Bounds on the spin states of a dimer of face-sharing t₂g ions with eight electrons

The cluster has six orbitals and eight electrons, with model parameters in eV:
- ion A: orbitals a, e and e′ at ε = 0; U = 4, J = 0.8
- ion B: orbitals a, e and e′ at ε = −1; U = 4, J = 0.8
Each atom has Σ εᵢnᵢ + U Σ nᵢ↑nᵢ↓, plus Kanamori's (U − 5J/2)nᵢnⱼ − 2J Sᵢ·Sⱼ + J(c†ᵢ↑c†ᵢ↓cⱼ↓cⱼ↑ + h.c.) for each pair of its orbitals. The hopping −t Σσ (c†ᵢσ cⱼσ + h.c.) has t = 1 for A(a)–B(a); t = −0.25 for A(e)–B(e) and A(e′)–B(e′).

E(S) is this finite model's lowest energy with total spin S, measured from 23.2 eV, the rounded minimum without hopping. Which spin is lowest, and how much of the Hilbert space does a proof need?

Bounds are rounded outwards (lower ones down, upper ones up, after a tiny safety margin that can shift even round values). Differences and percentages come from the printed numbers.

Write n(s) for an atom with n electrons and spin s. The atomic multiplets used below are
- A: 2(1) at 1.6; 3(3/2) at 4.8; 3(1/2) at 7.2 and 8.8; 4(1) at 13.6; 4(0) at 15.2 and 17.6; 5(1/2) at 24
- B: 3(3/2) at 1.8; 3(1/2) at 4.2 and 5.8; 4(1) at 9.6; 4(0) at 11.2 and 13.6; 5(1/2) at 19; 6(0) at 30

Sort the states of spin S into classes by the multiplet on each atom. If a state's parts have lengths xₖ, then ⟨H⟩ ≥ Σ fₖxₖ² − 2Σ τₖₗxₖxₗ, where fₖ is class k's atomic energy and τₖₗ, for l < k, is the norm of the hopping between two classes. So this comparison matrix's lowest eigenvalue bounds E(S) from below. H also conserves the parity of the electron count in each of {A(a), B(a)}, {A(e), B(e)} and {A(e′), B(e′)}, so each parity sector can have its own matrix, and E(S) is at least the least of their bounds. Numerically a lowest state lies in (even, even, even) for S = 0, (even, odd, odd) for S = 1 and (odd, even, odd) for S = 2. There the matrix has 13 classes for S = 0, 13 classes for S = 1 and three classes for S = 2, of which the table lists the main ones.

class | A B | f | τ to earlier rows, S = 0 | τ to earlier rows, S = 1 | τ to earlier rows, S = 2 | x² at the bound, S = 2 | true weight
1 | 4(1) 4(1) | 0 | – | – | – | 0.661 | 0.654
2 | 3(3/2) 5(1/2) | 0.6 | no such state | 0.204 to 1 | 1.03 to 1 | 0.284 | 0.322
3 | 4(0) 4(1) | 1.6 | no such state | – | no such state | – | –
4 | 4(1) 4(0) | 1.6 | no such state | 0.986 to 2 | no such state | – | –
5 | 5(1/2) 3(3/2) | 2.6 | no such state | 0.204 to 1, 0.986 to 3 | 1.03 to 1 | 0.055 | 0.024
6 | 3(1/2) 5(1/2) | 3 | 0.919 to 1 | 0.750 to 1, 0.645 to 3, 0.715 to 4 | no such state | – | –
7 | 4(0) 4(0) | 3.2 | 1.17 to 6 | no such state | no such state | – | –
8 | 4(1) 4(0) | 4 | no such state | 0.667 to 2, 0.493 to 6 | no such state | – | –
9 | 3(1/2) 5(1/2) | 4.6 | 0.963 to 1, 0.739 to 7 | 0.707 to 1, 0.530 to 3, 0.530 to 4, 0.144 to 8 | no such state | – | –
10 | 5(1/2) 3(1/2) | 5 | 0.919 to 1, 1.17 to 7 | 0.750 to 1, 0.715 to 3, 0.645 to 4 | no such state | – | –
11 | 4(0) 4(0) | 15.2 + 13.6 − 23.2 = 5.6 | 0.829 to 6, 0.479 to 9 | no such state | no such state | – | –
12 | 4(0) 4(0) | 17.6 + 11.2 − 23.2 = 5.6 | 0.957 to 9, 0.829 to 10 | no such state | no such state | – | –
13 | 5(1/2) 3(1/2) | 6.6 | 0.963 to 1, 0.739 to 7, 0.957 to 11, 0.479 to 12 | 0.707 to 1, 0.530 to 3, 0.530 to 4, 0.289 to 8 | no such state | – | –
14 | 2(1) 6(0) | 8.4 | no such state | 1.15 to 2, 0.854 to 6, 0.250 to 9 | no such state | – | –

With their entries unrounded, the whole matrices' lowest eigenvalues are at least −0.926, −0.887 and −0.973. Next, keep all states below a cut in f. Alone they give an upper bound. Keeping their coupling to the rest, whose own block is replaced by floors from its comparison matrix, gives a lower bound. For S = 2 the cuts keep 12, 15, 15, 15 and 15 of 15 states. The last row is a verified diagonalization, and the others took 0.3 s in all.

method | E(0) | E(1) | E(2)
classes by charge alone | ≥ −1.110 | ≥ −1.809 | ≥ −0.973
classes by multiplet | ≥ −1.024 | ≥ −1.448 | ≥ −0.973
classes by multiplet and parity | ≥ −0.926 | ≥ −1.088 | ≥ −0.973
cut at 1 eV | [−0.926, 0.001] | [−1.088, −0.366] | [−0.837, −0.773]
cut at 3 eV | [−0.926, 0.001] | [−0.735, −0.509] | [−0.837, −0.836]
cut at 6 eV | [−0.697, −0.575] | [−0.704, −0.613] | [−0.837, −0.836]
cut at 10 eV | [−0.685, −0.677] | [−0.704, −0.700] | [−0.837, −0.836]
cut at 16 eV | [−0.685, −0.684] | [−0.704, −0.703] | [−0.837, −0.836]
all states | [−0.6845, −0.6844] | [−0.7037, −0.7036] | [−0.8361, −0.8360]

For S = 2 the multiplet bound in the sector shown misses the last row's upper end by 0.137 eV, or 16% of |E(2)|, which measures the gain from hopping. Making the true state's couplings between classes all negative changes nothing, so the slack comes from its parts not attaining the norms and floors. The ground state is a quintet, and the triplet is 132.3 to 132.5 meV higher. Given its upper bound, the rows down to the cut at 6 eV already exclude the other spins shown. Comparing the bounds by multiplet and parity with each other would wrongly favour S = 1. Successive intervals from S = 0 are in the ratio 1 : 6.90, where a Heisenberg coupling gives 1 : 2 and pure double exchange gives equal ones.

With every hopping scaled, the bound by multiplet and parity and a numerical eigenvector give these brackets.

factor | E(0) | E(1) | E(2) | width/|E(2)|
0.25 | [−0.0504, −0.0452] | [−0.070, −0.051] | [−0.118, −0.101] | 17%
0.5 | [−0.210, −0.178] | [−0.281, −0.190] | [−0.365, −0.315] | 16%
1.5 | [−2.132, −1.436] | [−2.234, −1.577] | [−1.635, −1.396] | 17%
2 | [−3.615, −2.348] | [−3.537, −2.597] | [−2.320, −1.975] | 17%